The quantum defect of the 1s nd series around a charge 3 with an inner particle of mass 1 and charge −2

In atomic units and in the continuum, with a fixed centre, H = p₁²/2 + p₂²/2 − 6/r₁ − 3/r₂ + 2/r₁₂. Write its levels with L = 2 and even parity as −18 + εₙ, for n = 3, 4, …, and bound εₙ.

Final and intermediate bounds are rounded outwards (lower ones down, upper ones up), with their coefficients rounded in the safe direction. Gaps come from the printed bounds.

1. Projection. Let P put particle 1 in e^(−6r), at −18. States orthogonal to P lie above −9/2 − 9/2 = −9 even without repulsion. As ⟨r₁²⟩ = 1/12 ≤ 0.289², Pr₁₂P ≤ √(r² + 0.289²)P, with r = r₂. By Cauchy–Schwarz 1/r₁₂ ≥ P(Pr₁₂P)⁻¹P, so the εₙ lie above the d levels of V = −3/r + 2/√(r² + 0.289²).

2. Tangents. With y = r/0.289, the repulsion is 0.578f(y)/r², where f = y²/√(1 + y²). Its slope y(y² + 2)/(1 + y²)^(3/2) rises until y = √2 and then stays above 1, so f lies above its tangents of slope at most 1, whose coefficients are rounded down here. Each gives a Coulomb potential with a 1/r² term, which is solved by lowering ℓ and n by some δ. The rows include the best of six tangents tried.
At y = 8/15, the line 0.836y − 0.196 gives V ≥ −1.328/r − 0.114/r², δ = 2.5 − √(2.5² − 0.228) ≤ 0.0461 and ε₃ ≥ −1.328²/(2·2.9539²) ≥ −0.10106.
At y = 3/4, the line 0.984y − 0.288 gives V ≥ −1.032/r − 0.167/r², δ = 2.5 − √(2.5² − 0.334) ≤ 0.0678 and ε₃ ≥ −1.032²/(2·2.9322²) ≥ −0.06194.
At y² = (√5 − 1)/2, the line y − 0.301 gives V ≥ −1/r − 0.174/r², δ = 2.5 − √(2.5² − 0.348) ≤ 0.0706 and ε₃ ≥ −1²/(2·2.9294²) ≥ −0.05827.

3. Trial states. The cloud of e^(−6r) has the potential 1/r − (6 + 1/r)e^(−12r) < 1/r. So outer orbitals of charge 1 give εₙ ≤ −1/(2n²), by min–max. In particular ε₃ ≤ −1/18 ≤ −0.05555.

Result: −0.05827 ≤ ε₃ ≤ −0.05555. Relative to the fully screened binding energy, 1/18, the gaps are 81.9% (slope 0.836), 11.5% (slope 0.984) and 4.9% (slope 1). Higher up, with the best of these lines each time:
−0.0324 ≤ −1²/(2·3.9294²) ≤ ε₄ ≤ −1/32 ≤ −0.0312
−0.02058 ≤ −1²/(2·4.9294²) ≤ ε₅ ≤ −1/50 = −0.02
−0.01042 ≤ −1²/(2·6.9294²) ≤ ε₇ ≤ −1/98 ≤ −0.01020
−0.0012589 ≤ −1²/(2·19.9294²) ≤ ε₂₀ ≤ −1/800 = −0.00125
Every member's quantum defect lies between 0 and 0.0706.

Second case. With a fixed centre, H = p₁²/2 + p₂²/2 − 8/r₁ − 4/r₂ + 2/r₁₂. Write its levels with L = 2 and even parity as −32 + εₙ, for n = 3, 4, …, and bound εₙ.

1. Projection. Let P put particle 1 in e^(−8r), at −32. States orthogonal to P lie above −8 − 8 = −16 even without repulsion. As ⟨r₁²⟩ = 3/64 ≤ 0.217², Pr₁₂P ≤ √(r² + 0.217²)P, with r = r₂. By Cauchy–Schwarz 1/r₁₂ ≥ P(Pr₁₂P)⁻¹P, so the εₙ lie above the d levels of V = −4/r + 2/√(r² + 0.217²).

2. Tangents. With y = r/0.217, the repulsion is 0.434f(y)/r², where f = y²/√(1 + y²).
At y = 8/15, the line 0.836y − 0.196 gives V ≥ −2.328/r − 0.0851/r², δ = 2.5 − √(2.5² − 0.1702) ≤ 0.0343 and ε₃ ≥ −2.328²/(2·2.9657²) ≥ −0.30810.
At y = 3/4, the line 0.984y − 0.288 gives V ≥ −2.032/r − 0.125/r², δ = 2.5 − √(2.5² − 0.25) ≤ 0.0506 and ε₃ ≥ −2.032²/(2·2.9494²) ≥ −0.23733.
At y² = (√5 − 1)/2, the line y − 0.301 gives V ≥ −2/r − 0.131/r², δ = 2.5 − √(2.5² − 0.262) ≤ 0.0530 and ε₃ ≥ −2²/(2·2.947²) ≥ −0.23029.

3. Trial states. The cloud of e^(−8r) has the potential 1/r − (8 + 1/r)e^(−16r) < 1/r. So outer orbitals of charge 2 give εₙ ≤ −2/n², by min–max. In particular ε₃ ≤ −2/9 ≤ −0.22222.

Result: −0.23029 ≤ ε₃ ≤ −0.22222. Relative to the fully screened binding energy, 2/9, the gaps are 38.6% (slope 0.836), 6.8% (slope 0.984) and 3.6% (slope 1). Higher up, with the best of these lines each time:
−0.1284 ≤ −2²/(2·3.947²) ≤ ε₄ ≤ −1/8 = −0.125
−0.0818 ≤ −2²/(2·4.947²) ≤ ε₅ ≤ −2/25 = −0.08
−0.04145 ≤ −2²/(2·6.947²) ≤ ε₇ ≤ −2/49 ≤ −0.04081
−0.005027 ≤ −2²/(2·19.947²) ≤ ε₂₀ ≤ −1/200 = −0.005
Every member's quantum defect lies between 0 and 0.0530.